Inner projections for two particles on a sphere, with Lorentzian repulsion

Two spin-½ fermions on the surface of a sphere in ℝ³ have H = −½(∇₁² + ∇₂²) + V, with V = 2/(1 + r²) along the chord r, for unit radius. E is the lowest level of symmetry ³Pᵉ, whose states are functions of r times x₁y₂ − x₂y₁.

Bounds are rounded outwards (lower ones down, upper ones up). Gaps come from the printed numbers.

Write the state as f(r) times the free state with orbital momenta 1 and 1. On f, H = 2 + K + V, and means ⟨…⟩ have the weight r³(4 − r²) on [0, 2]. Here Krᵏ = ¼k(k + 6) rᵏ − k(k + 2) rᵏ⁻², so Kr² = −8 + 4r² and Kr³ = −15r + (27/4)r³. Its levels are 0, 4, 10, … ⟨Krᵏ⟩ = 0 and ⟨r⟩ = 48/35 give ⟨r²⟩ = 2, ⟨r³⟩ = 64/21, ⟨r⁴⟩ = 24/5, ⟨r⁵⟩ = 256/33, ⟨r⁶⟩ = 64/5, ⟨r⁷⟩ = 3072/143 and ⟨r⁸⟩ = 256/7.

Schwarz's inequality gives V ≥ |g⟩⟨g|/⟨g²/V⟩ for any g. Choosing g = (K − ε)f makes this weaker repulsion solvable: it lifts as many of K's levels above ε as the quadratic form G = ⟨fg⟩ + ⟨g²/V⟩ has negative directions. Try f = 1, with Kf = 0 and 1/V = (1 + r²)/2:
⟨(1 + r²)f²⟩ = ⟨1 + r²⟩ = 1 + 2 = 3.
So G = (3/2)ε² − ε, negative from 0 to 0.667. Hence E − 2 ≥ 0.666.

At ε = 0.725, one level must be lifted:
f = 1 + 0.15r² − 0.034r³
g = −1.925 + 0.51r + 0.49125r² − 0.20485r³
⟨fg⟩ ≈ ⟨−1.925 + 0.51r + 0.2025r² − 0.0629r³ + 0.056348r⁴ − 0.04743r⁵ + 0.0069649r⁶⟩ ≈ −1.02059
⟨g²/V⟩ ≈ ⟨1.8528 − 0.98175r + 1.0372r² − 0.33688r³ − 0.79942r⁴ + 0.54424r⁵ + 0.037172r⁶ − 0.10063r⁷ + 0.020982r⁸⟩ ≈ 1.02024.
G ≈ −0.00035 < 0, so E − 2 ≥ 0.725. Bazley's projection on 1, 2, 4, 8 and 16 of K's eigenfunctions gives 0.666, 0.7198, 0.725341, 0.725425161 and 0.725425192.

Building f from the first n of 1, r², r³, …, with Rayleigh–Ritz in the same, encloses E − 2. Gaps are relative to V's shift of this level, about 0.725.
n | lower | upper | gap | time
2 | 0.7198 | 0.7260 | 0.86% | 9 ms
3 | 0.72525 | 0.72544 | 0.026% | 10 ms
4 | 0.7254218 | 0.7254253 | 0.00048% | 10 ms
6 | 0.72542488 | 0.72542520 | 4.4×10⁻⁵% | 20 ms
8 | 0.7254251907 | 0.7254251922 | 2.1×10⁻⁷% | 40 ms
So, with Bazley's lower bound, 2.725425192 ≤ E ≤ 2.7254251922.